Weighted clusters for the transverse-field Ising antiferromagnet on the triangle-decorated dice lattice, J = (1, 1, 1), h = 1.5

Spins 1/2 with Pauli matrices X, Y, Z sit on the infinite dice lattice with an extra site joined to both ends of every bond. Its 2D cell has nine sites (A, B1, B2, C1 to C6), and B1(1,0) is B1 shifted by (1,0) cells. Each cell's 18 bonds form three symmetry classes:
class 1, J₁ = 1: A–B1, A–B1(1,0), A–B1(0,1), A–B2, A–B2(−1,0), A–B2(0,−1) (original bonds, making a connected net)
class 2, J₂ = 1: B1–C1, B1–C3(0,−1), B1–C4, B2–C2, B2–C5, B2–C6(0,1) (making three-arm stars)
class 3, J₃ = 1: A–C1(1,0), A–C2, A–C3, A–C4, A–C5(−1,0), A–C6 (making six-arm stars)
H = Σ J ZᵢZⱼ − h Σ Xᵢ counts each bond once, with h = 1.5. Bound the ground-state energy per site, e.

Bounds are rounded outwards (lower ones down, upper ones up). Unless stated otherwise, gaps and percentages come from the printed numbers.

Let z₁, z₂, z₃ be the means of ⟨ZZ⟩ over each class and x(A), x(B), x(C) those of ⟨X⟩ over each letter's sites. Then e = (2/3)z₁ + (2/3)z₂ + (2/3)z₃ − (1/6)x(A) − (1/3)x(B) − x(C). A site's X term anticommutes with its half of its bonds, of norm 6 at an A site, 3 at a B site and 1 at a C site. Their squares add, so e ≥ −(1/9)√(1.5² + 6²) − (2/9)√(1.5² + 3²) − (2/3)√(1.5² + 1²) ≥ −2.6344.

Any state bounds e from above. These repeat a unit along the given cell vectors, perhaps with commuting or disjoint gates on top, so that interval arithmetic can evaluate them on the infinite lattice.
optimized unit | repeated by | e ≤
nine unentangled spins | (1,0) (0,1) | −1.7698
nine spins with 18 commuting gates exp(−iθSᶻSᶻ), one a bond, in local axes | (1,0) (0,1) | −1.7947
one 16-site, two 4-site and three 1-site clusters | (1,1) (1,−2) | −1.7903
one 16-site and one 11-site cluster joined by five 4-site and one 3-site gate | (1,0) (1,−3) | −1.7993

For Anderson's cluster bound, spread one cell's total couplings, 6 for z₁, 6 for z₂, 6 for z₃, −1.5 for x(A), −3 for x(B) and −9 for x(C), over the matching terms in a cluster, to make an operator W. Averaged over its symmetry copies, ⟨W⟩ = 9e in the ground state, so e ≥ λ/9 for its lowest eigenvalue λ. The weights can be tuned, and other terms added with weights that cancel over equivalent places, since neither changes that average. These are six of 49 clusters tried with tuned weights, each the best trade-off of bound and simplicity in its size range, except III, picked as a weaker contrast:
I, B1 with four of its six neighbours: B1, C1, C3(0,−1), A(−1,0), A(0,−1)
II, B1 with its six neighbours: B1, C1, C4, C3(0,−1), A, A(−1,0), A(0,−1)
III, C1 with its two neighbours and four further sites: C1, A(−1,0), B1, C3(−1,0), C4(−1,0), B1(−1,0), B1(−1,1)
IV, C1 with its two neighbours and six further sites: C1, A(−1,0), B1, C5(−2,0), B2(−2,0), C4, C3(0,−1), A, A(0,−1)
V, B1 with its six neighbours and four further sites: B1, C4, A, C1, C3(0,−1), A(−1,0), A(0,−1), B2(−1,0), B2(0,−1), C6, C5(−1,0)
VI, C1 with its two neighbours and ten further sites: C1, A(−1,0), B1, C5(−2,0), B2(−2,0), C2(−1,0), C6(−1,0), B2(−1,0), B2(−1,−1), A, A(0,−1), C4, C3(0,−1)

The table has certified lower bounds on e, with the number of free weights in brackets. The gap is from a row's best bound to the best trial state's energy, relative to that energy's magnitude, 1.7993.
cluster | sites | bonds by class | equal weights | tuned weights | added pair terms | added three-site terms | gap | seconds
I | 5 | 2+2+2 | −1.8583 | none free | none free | none free | 3.3% | <0.1
II | 7 | 3+3+3 | −1.8355 | none free | none free | none free | 2.0% | <0.1
III | 7 | 3+3+3 | −1.8566 | none free | none free | none free | 3.2% | <0.1
IV | 9 | 4+4+4 | −1.8567 | −1.8282 (10) | −1.8245 (37) | −1.8244 (150) | 1.4% | 11
V | 11 | 7+5+5 | −1.8478 | −1.8233 (11) | −1.8167 (46) | not run | 0.97% | 3
VI | 13 | 8+6+6 | −1.8516 | −1.8194 (16) | −1.8113 (72) | not run | 0.67% | 65
On VI, tuned weights close 62% of the gap from −1.8516 and added pair terms 15%.

Number the sites of V from 1 to 11. Each row's terms share its weight evenly.
for | terms | equal weight | mean in a ground state of that W | tuned weight
z₁ | 1–3 | 6/7 | −0.406 | 2
z₁ | 1–6, 1–7 | 12/7 | −0.368 | 2.9
z₁ | 3–8, 3–9 | 12/7 | −0.383 | 1.1
z₁ | 6–8, 7–9 | 12/7 | −0.582 | 0
z₂ | 1–2 | 1.2 | −0.164 | 1.6
z₂ | 1–4, 1–5 | 2.4 | −0.181 | 3.1
z₂ | 8–11, 9–10 | 2.4 | −0.172 | 1.3
z₃ | 2–3 | 1.2 | −0.227 | 1.5
z₃ | 3–10, 3–11 | 2.4 | −0.236 | 1.6
z₃ | 4–6, 5–7 | 2.4 | −0.237 | 2.9
x(A) | 3 | −0.5 | 0.643 | −1.1
x(A) | 6, 7 | −1 | 0.704 | −0.4
x(B) | 1 | −1 | 0.728 | −2.8
x(B) | 8, 9 | −2 | 0.750 | −0.2
x(C) | 2 | −1.8 | 0.925 | −1.7
x(C) | 4, 5 | −3.6 | 0.919 | −4.6
x(C) | 10, 11 | −3.6 | 0.920 | −2.7
Equal weights let z₁ be −0.582 on 6–8 but −0.368 on the equivalent 1–6. Tuning gives these two terms the weights 0 and 1.5, and both means become −0.573 in a mixture of the tuned W's lowest states. With these rounded weights, interval Cholesky factorization proves W ≥ −16.4127, so e ≥ −1.8237. The table's −1.8233 comes from a separate certificate, with the weights tuned to seven decimals.

That optimum still tells apart operators that the lattice makes equivalent. Added terms equalize the sets (a), (b) and (c) in turn, each the best of up to four tried, using six of the 35 further free weights.
set | added terms | mean just before its turn | weight
(a) | Y₂Y₃ | 0.197 | 0
(a) | Y₃Y₁₀, Y₃Y₁₁ | 0.153 | −0.6
(a) | Y₄Y₆, Y₅Y₇ | 0.232 | 0.6
(b) | Z₃Z₆, Z₃Z₇ | 0.607 | −0.2
(b) | Z₆Z₇ | 0.713 | 0.2
(c) | Y₁Y₃ | 0.164 | 0.1
(c) | Y₁Y₆, Y₁Y₇ | 0.161 | 0.1
(c) | Y₃Y₈, Y₃Y₉ | 0.127 | 0
(c) | Y₆Y₈, Y₇Y₉ | 0.075 | −0.2
The 17 earlier weights are now 2.2, 3.2, 0.9, −0.3, 1.7, 3.8, 0.5, 1.7, 0.5, 3.8, −1.1, −0.4, −2.8, −0.2, −2, −5.8, −1.2. With this rounding, W ≥ −16.3636, so e ≥ −1.8182, a gain of 0.0055. With unrounded weights, the three steps bring 45%, 36% and 19% of the gain. The table's −1.8167 comes from a separate certificate, with all 46 free weights tuned to seven decimals.

The best lower bound is the table's entry for VI with added pair terms, whose certificate isn't printed. So −1.8113 ≤ e ≤ −1.7993, which is 0.0295 to 0.0415 below the unentangled state's −1.7698.
uncertified mean | optimum of cluster VI | best trial state | difference × coefficient in e
z₁ | −0.6110 | −0.7027 | −0.0611
z₂ | −0.0674 | −0.0316 | 0.0239
z₃ | −0.1354 | −0.1082 | 0.0181
x(A) | 0.4908 | 0.3506 | 0.0234
x(B) | 0.6512 | 0.5973 | 0.0180
x(C) | 0.9698 | 0.9801 | −0.0103
The last column adds up to 0.0120, which is cluster VI's gap.

Retuning cluster V, without added terms, at other values of h gives these bounds, beside some of its uncertified means:
h | e ≥ | x(A) | x(B) | x(C)
0 | −0.6667 | 0.00 | 0.00 | 0.02
0.5 | −1.0235 | 0.23 | 0.33 | 0.97
1 | −1.4095 | 0.40 | 0.52 | 0.96
2 | −2.2611 | 0.71 | 0.78 | 0.96
2.5 | −2.7169 | 0.81 | 0.85 | 0.97
3.5 | −3.6606 | 0.90 | 0.92 | 0.98
Used as a trial state at another h, the original ground state has energy e + (−(1/9)x(A) − (2/9)x(B) − (2/3)x(C))(h − 1.5), which can't be below that row's bound. Since e ≤ −1.7993, h = 2.5 gives (1/9)x(A) + (2/9)x(B) + (2/3)x(C) ≤ (−2.7169 + 1.7993)/(−1) ≤ 0.918 and h = 1 gives (1/9)x(A) + (2/9)x(B) + (2/3)x(C) ≥ (−1.4095 + 1.7993)/0.5 ≥ 0.779.